Charge transfer with three strictly correlated electrons on 8 sites of a kagome lattice

A finite lattice model has three electrons, at most one per site. Along two unit vectors at 60°, the sites are A (2,0), B (0,1), C (1,1), D (2,1), E (0,2), F (2,2), G (1,3), H (2,3):

     A
  B C D
   E   F
      G H

The softened Coulomb pair energy 120/√(r² + 1) is rounded to w = 85, 60, 54, 42, 38, 33 at squared distances r² = 1, 3, 4, 7, 9, 12. For 0 ≤ x ≤ 0.65 the mean occupations are ρ = A 0.8 − x, B x, C 0.35, D 0.65 − x, E x, F 0.9 − x, G 0.05 + x, H 0.25. A plan is a mixture of configurations (lists of occupied sites) with these means, and V(x) is the least mean repulsion of any plan.

The pair energies are
   B  C  D  E  F  G  H
A 60 85 85 54 54 42 38
B    85 54 85 42 42 33
C       85 85 60 54 42
D          60 85 60 54
E             54 60 42
F                85 85
G                   85

Lower bounds. For a potential u on the sites, let c be the least of repulsion minus summed u over the 56 configurations. Averaging over a plan gives V(x) ≥ c + Σ u_i ρ_i(x), a line of slope u_B + u_E + u_G − u_A − u_D − u_F. Each u below is optimal at the stated x, and a configuration that attains c is in brackets.
1. At x = 0, u = (43, 0, 49, 74, 12, 76, 31, 27) has c = 199 − 168 = 31 (ACF) and Σuρ = 176.35 − 150x, so V ≥ 207.35 − 150x.
2. At x = 0.65, u = (0, 31, 40, 15, 46, 28, 34, 7) has c = 156 − 80 = 76 (AEG) and Σuρ = 52.4 + 68x, so V ≥ 128.4 + 68x.
3. Lines 1 and 2 cross at x ≈ 0.36, where u = (9, 3, 40, 22, 9, 28, 15, 0) has c = 156 − 40 = 116 (ABF) and Σuρ = 61.45 − 32x, so V ≥ 177.45 − 32x.
4. Lines 1 and 3 cross at x ≈ 0.25, where u = (25, 0, 43, 50, 6, 50, 25, 7) has c = 156 − 75 = 81 (ABF) and Σuρ = 115.55 − 94x, so V ≥ 196.55 − 94x.
5. Lines 2 and 3 cross at x ≈ 0.49, where u = (5, 12, 42, 17, 24, 30, 24, 0) has c = 144 − 41 = 103 (ABG) and Σuρ = 57.95 + 8x, so V ≥ 160.95 + 8x.
6. Lines 1 and 4 cross at x ≈ 0.19, where u = (39, 0, 43, 64, 6, 58, 25, 15) has c = 156 − 97 = 59 (ABF) and Σuρ = 145.05 − 130x, so V ≥ 204.05 − 130x.
7. Lines 3 and 4 cross at x ≈ 0.31, where u = (22, 0, 40, 38, 6, 41, 25, 10) has c = 156 − 63 = 93 (ABF) and Σuρ = 96.95 − 70x, so V ≥ 189.95 − 70x.
8. Lines 3 and 5 cross at x ≈ 0.41, where u = (3, 8, 38, 15, 18, 28, 20, 0) has c = 144 − 31 = 113 (ABG) and Σuρ = 51.65, so V ≥ 164.65.
9. Lines 2 and 5 cross at x ≈ 0.54, where u = (5, 24, 42, 17, 36, 30, 24, 0) has c = 144 − 53 = 91 (ABG) and Σuρ = 57.95 + 32x, so V ≥ 148.95 + 32x.
10. Lines 1 and 6 cross at x ≈ 0.17, where u = (43, 0, 47, 72, 10, 66, 29, 19) has c = 199 − 156 = 43 (ACF) and Σuρ = 163.25 − 142x, so V ≥ 206.25 − 142x.
11. Lines 4 and 6 cross at x ≈ 0.21, where u = (31, 0, 43, 56, 6, 50, 25, 7) has c = 156 − 81 = 75 (ABF) and Σuρ = 124.25 − 106x, so V ≥ 199.25 − 106x.
12. Lines 3 and 7 cross at x ≈ 0.33, where u = (12, 3, 43, 28, 9, 31, 15, 0) has c = 156 − 46 = 110 (ABF) and Σuρ = 71.5 − 44x, so V ≥ 181.5 − 44x.
13. Lines 2 and 9 cross at x ≈ 0.57, where u = (0, 28, 37, 12, 40, 25, 28, 4) has c = 144 − 56 = 88 (ABG) and Σuρ = 45.65 + 59x, so V ≥ 133.65 + 59x.
14. Lines 1 and 10 cross at x ≈ 0.14, where u = (43, 0, 47, 72, 10, 72, 29, 25) has c = 199 − 162 = 37 (ACF) and Σuρ = 170.15 − 148x, so V ≥ 207.15 − 148x.

Upper bounds. At both ends, and wherever the highest line changes, a plan attains it:
x = 0: 0.45 ADF + 0.15 ACF + 0.15 AFH + 0.1 CDF + 0.1 CDH + 0.05 AFG costs 0.45·224 + 0.15·199 + 0.15·177 + 0.1·230 + 0.1·181 + 0.05·181 = 207.35.
Lines 1 and 14, x = 0.2/2 = 0.1: 0.25 ADF + 0.2 CDH + 0.15 ACF + 0.15 AFG + 0.1 AEF + 0.1 BDF + 0.05 AFH costs 0.25·224 + 0.2·181 + 0.15·199 + 0.15·181 + 0.1·162 + 0.1·181 + 0.05·177 = 192.35.
Lines 14 and 10, x = 0.9/6 = 0.15: 0.2 AFG + 0.2 CDH + 0.15 ACF + 0.15 AEF + 0.15 BDF + 0.1 ADF + 0.05 ADH costs 0.2·181 + 0.2·181 + 0.15·199 + 0.15·162 + 0.15·181 + 0.1·224 + 0.05·177 = 184.95.
Lines 10 and 6, x = 2.2/12 = 11/60: 0.2 AFG + 0.2 CDH + 11/60 AEF + 11/60 BDF + 0.15 ACF + 0.05 ADH + 1/30 ADG costs 0.2·181 + 0.2·181 + (11/60)·162 + (11/60)·181 + 0.15·199 + 0.05·177 + (1/30)·187 = 10813/60.
Lines 6 and 11, x = 4.8/24 = 0.2: 0.25 CDH + 0.2 AEF + 0.2 AFG + 0.15 BDF + 0.1 ACF + 0.05 ABF + 0.05 ADG costs 0.25·181 + 0.2·162 + 0.2·181 + 0.15·181 + 0.1·199 + 0.05·156 + 0.05·187 = 178.05.
Lines 11 and 4, x = 2.7/12 = 0.225: 0.25 CDH + 0.225 AEF + 0.2 AFG + 0.1 ACF + 0.1 BDF + 0.075 BDG + 0.05 ABF costs 0.25·181 + 0.225·162 + 0.2·181 + 0.1·199 + 0.1·181 + 0.075·156 + 0.05·156 = 175.4.
Lines 4 and 7, x = 6.6/24 = 0.275: 0.275 AEF + 0.25 CDH + 0.15 ABF + 0.125 BDG + 0.1 AFG + 0.1 CFG costs 0.275·162 + 0.25·181 + 0.15·156 + 0.125·156 + 0.1·181 + 0.1·199 = 170.7.
Lines 7 and 12, x = 8.45/26 = 0.325: 0.325 AEF + 0.2 CFG + 0.175 BDG + 0.1 ACH + 0.1 BDH + 0.05 ABF + 0.05 CDH costs 0.325·162 + 0.2·199 + 0.175·156 + 0.1·165 + 0.1·141 + 0.05·156 + 0.05·181 = 167.2.
Lines 12 and 3, x = 4.05/12 = 0.3375: 0.3375 AEF + 0.2 CFG + 0.1875 BDG + 0.125 ACH + 0.125 BDH + 0.025 BCF costs 0.3375·162 + 0.2·199 + 0.1875·156 + 0.125·165 + 0.125·141 + 0.025·187 = 166.65.
Lines 3 and 8, x = 12.8/32 = 0.4: 0.25 AEH + 0.25 BDG + 0.2 CFG + 0.15 AEF + 0.15 BCF costs 0.25·134 + 0.25·156 + 0.2·199 + 0.15·162 + 0.15·187 = 164.65.
Lines 8 and 5, x = 3.7/8 = 0.4625: 0.25 CEH + 0.2125 AEF + 0.1875 BDG + 0.125 ABG + 0.125 BFG + 0.075 CFG + 0.025 BCF costs 0.25·169 + 0.2125·162 + 0.1875·156 + 0.125·144 + 0.125·169 + 0.075·199 + 0.025·187 = 164.65.
Lines 5 and 9, x = 12/24 = 0.5: 0.25 CEH + 0.2 BFG + 0.15 AEG + 0.15 BDG + 0.1 AEF + 0.1 BCF + 0.05 ABG costs 0.25·169 + 0.2·169 + 0.15·156 + 0.15·156 + 0.1·162 + 0.1·187 + 0.05·144 = 164.95.
Lines 9 and 13, x = 15.3/27 = 17/30: 0.25 CEH + 0.2 BFG + 11/60 AEG + 2/15 BEF + 0.1 BCG + 1/12 BDG + 0.05 ABG costs 0.25·169 + 0.2·169 + (11/60)·156 + (2/15)·181 + 0.1·181 + (1/12)·156 + 0.05·144 = 2005/12.
Lines 13 and 2, x = 5.25/9 = 7/12: 13/60 AEG + 0.2 BFG + 0.2 CEH + 0.15 BCG + 7/60 BEF + 1/15 BDG + 0.05 BEH costs (13/60)·156 + 0.2·169 + 0.2·169 + 0.15·181 + (7/60)·181 + (1/15)·156 + 0.05·160 = 2521/15.
x = 0.65: 0.2 BEG + 0.2 BFG + 0.2 CEH + 0.15 AEG + 0.15 BCG + 0.05 BEF + 0.05 BEH costs 0.2·187 + 0.2·169 + 0.2·169 + 0.15·156 + 0.15·181 + 0.05·181 + 0.05·160 = 172.6.
Mixing neighbouring plans attains it in between, so V is exact throughout. Its greatest sag below its end-to-end chord is 22.78, and relative to that the largest gap was 56% with 2 lines, 15% with 3, 14% with 4, 4.5% with 5 to 8, 0.97% with 9, 0.88% with 10, 0.49% with 11 or 12 and 0.33% with 13.

At a kink two potentials are optimal, so their difference stops a combination of counts n from fluctuating:
x | slope | in every optimal plan
0.1 | −150 → −148 | n(AB) − n(F) = 0
0.15 | −148 → −142 | n(FH) = 1
11/60 | −142 → −130 | n(B) − n(DF) = −1
0.2 | −130 → −106 | n(BCEG) = 1
0.225 | −106 → −94 | n(AD) = 1
0.275 | −94 → −70 | n(H) − n(AC) − 3n(F) − 4n(D) = −4, and also n(DF) = 1
0.325 | −70 → −44 | n(BCE) = 1
0.3375 | −44 → −32 | 2n(D) + n(ACF) = 2
0.4 | −32 → 0 | 9n(E) + 5n(BG) − 2n(C) − 6n(A) − 7n(D) = 3, and also n(ACD) = 1
0.4625 | 0 → 8 | 2n(E) + n(BCG) − n(H) = 2
0.5 | 8 → 32 | n(BE) = 1
17/30 | 32 → 59 | n(BEGH) = 2
7/12 | 59 → 68 | n(EG) − n(A) = 1
For any bias b between −32 and 0, V(x) − bx is least at x = 0.4.